Barta and Temple with polynomials for a quadratic-plus-quartic potential in a disc

(a) A particle in the unit disc, with ψ = 0 on the boundary, has H = −∇² + V with V = 2r² + 30r⁴ (ħ²/2m = 1). E₀ is its lowest energy. Enclose E₀.
(b) As in (a), with V = 20r² + 30r⁴.

Bounds are rounded outwards (lower ones down, upper ones up), the second level without V is rounded down, and energy variances are rounded up. Gaps and percentages come from the rounded numbers as printed.

(a) The ground state has no node, so work among radial states. Here ∇²ψ = ψ″ + ψ′/r, with weight r.

If ψ > 0 inside, Barta's inequality gives E₀ ≥ inf U, where U = Hψ/ψ.

For ψ = (1 − r²)(1 − r²/3) = 1 − 4r²/3 + r⁴/3, Hψ = 16/3 − 10r²/3 + 82r⁴/3 − 118r⁶/3 + 10r⁸, and
  (3 − r²)(U − 16/3) = 34r²/3 + 88r⁴ − 30r⁶ = r⁴(88 − 30r²) + 34r²/3 ≥ 0
so E₀ ≥ 16/3 > 5.3333.

For ψ = (1 − r²)(1 − 23r²/20 + r⁴/2) = 1 − 43r²/20 + 33r⁴/20 − r⁶/2, Hψ = 43/5 − 122r²/5 + 437r⁴/10 − 306r⁶/5 + 97r⁸/2 − 15r¹⁰, and
  (1 − r)(1 + r)(20 − 23r² + 10r⁴)(U − 159/20) = 13 − 2923r²/20 + 12233r⁴/20 − 2289r⁶/2 + 970r⁸ − 300r¹⁰ = (r² − 1/4)²[(r² − 3/4)²(330 − 300r²) + 40(r² − 13/20)²] + (219/640 − 49r²/320) ≥ 0
so E₀ ≥ 159/20 = 7.95.

Without V the second level of this sector is j² > 30, with j the second zero of the Bessel function of order 0. As
  V = 2r² + 30r⁴ ≥ 0
H's second level is E₁ ≥ 30 = ρ. If E₁ ≥ ρ, then (H − E₀)(H − ρ) ≥ 0, so a state of mean energy η < ρ and variance σ² gives Temple's bounds η − σ²/(ρ − η) ≤ E₀ ≤ η.

For ψ = 1 − 13r²/6 + 5r⁴/3 − r⁶/2, (H − 8)ψ = 2/3 − 22r²/3 + 91r⁴/3 − 173r⁶/3 + 49r⁸ − 15r¹⁰. Averaging over the normalized measure, ⟨rⁿ⟩ = 2/(n + 2). Then
  ‖ψ‖² = ⟨1 − 13r²/3 + 289r⁴/36 − 74r⁶/9 + 89r⁸/18 − 5r¹⁰/3 + r¹²/4⟩ = 1 − 13/6 + 289/108 − 37/18 + 89/90 − 5/18 + 1/28 = 379/1890
  (ψ, (H − 8)ψ) = ⟨2/3 − 79r²/9 + 142r⁴/3 − 2447r⁶/18 + 1369r⁸/6 − 2092r¹⁰/9 + 143r¹² − 99r¹⁴/2 + 15r¹⁶/2⟩ = 2/3 − 79/18 + 142/9 − 2447/72 + 1369/30 − 1046/27 + 143/7 − 99/16 + 5/6 = 551/15120
  ‖(H − 8)ψ‖² = ⟨4/9 − 88r²/9 + 848r⁴/9 − 4696r⁶/9 + 16481r⁸/9 − 38134r¹⁰/9 + 58663r¹²/9 − 19684r¹⁴/3 + 4131r¹⁶ − 1470r¹⁸ + 225r²⁰⟩ = 4/9 − 44/9 + 848/27 − 1174/9 + 16481/45 − 19067/27 + 58663/63 − 4921/6 + 459 − 147 + 225/11 = 169/6930
so η = 8 + (551/15120)/(379/1890) = 24807/3032 and σ² = (169/6930)/(379/1890) − (551/3032)² < 0.0886. Thus E₀ ≥ 24807/3032 − 0.0886/(30 − 24807/3032) > 8.1776.

So 8.1776 ≤ E₀ ≤ 8.1818, a gap of 0.069% of the kinetic energy (6.13). Numerically (uncertified) E₀ ≈ 8.17919. On the same scale the lower bounds 5.3333, 7.9500 and 8.1776 miss it by 46%, 3.7% and 0.026%, and the upper by 0.043%.

(b) For ψ = (1 − r²)(1 − 13r²/8 + r⁴) = 1 − 21r²/8 + 21r⁴/8 − r⁶, Hψ = 21/2 − 22r² + 27r⁴/2 − 105r⁶/4 + 235r⁸/4 − 30r¹⁰, and
  (1 − r)(1 + r)(8 − 13r² + 8r⁴)(U − 21/2) = 89r²/2 − 225r⁴/2 − 126r⁶ + 470r⁸ − 240r¹⁰ = r²(r² − 1/2)²[(1 − r²)(10 + 240r²) + 136] + 18r²(r² − 2/3)² ≥ 0
so E₀ ≥ 21/2 = 10.5.

As
  V = 20r² + 30r⁴ ≥ 0
H's second level is E₁ ≥ 30 = ρ.

For ψ = 1 − 5r²/2 + 9r⁴/4 − 3r⁶/4, (H − 11)ψ = −1 + 23r²/2 − 71r⁴/4 − 87r⁶/4 + 105r⁸/2 − 45r¹⁰/2. Averaging over the normalized measure, ⟨rⁿ⟩ = 2/(n + 2). Then
  ‖ψ‖² = ⟨1 − 5r² + 43r⁴/4 − 51r⁶/4 + 141r⁸/16 − 27r¹⁰/8 + 9r¹²/16⟩ = 1 − 5/2 + 43/12 − 51/16 + 141/80 − 9/16 + 9/112 = 37/210
  (ψ, (H − 11)ψ) = ⟨−1 + 14r² − 195r⁴/4 + 197r⁶/4 + 933r⁸/16 − 1515r¹⁰/8 + 3051r¹²/16 − 90r¹⁴ + 135r¹⁶/8⟩ = −1 + 7 − 65/4 + 197/16 + 933/80 − 505/16 + 3051/112 − 45/4 + 15/8 = 1/35
  ‖(H − 11)ψ‖² = ⟨1 − 23r² + 671r⁴/4 − 1459r⁶/4 − 4643r⁸/16 + 16197r¹⁰/8 − 30531r¹²/16 − 1485r¹⁴ + 3735r¹⁶ − 4725r¹⁸/2 + 2025r²⁰/4⟩ = 1 − 23/2 + 671/12 − 1459/16 − 4643/80 + 5399/16 − 30531/112 − 1485/8 + 415 − 945/4 + 2025/44 = 1651/9240
so η = 11 + (1/35)/(37/210) = 413/37 and σ² = (1651/9240)/(37/210) − (6/37)² < 0.988. Thus E₀ ≥ 413/37 − 0.988/(30 − 413/37) > 11.109.

So 11.109 ≤ E₀ ≤ 11.163, a gap of 0.79% of the kinetic energy (6.83). Numerically (uncertified) E₀ ≈ 11.1461. On the same scale the lower bounds 10.500 and 11.109 miss it by 9.5% and 0.54%, and the upper by 0.25%.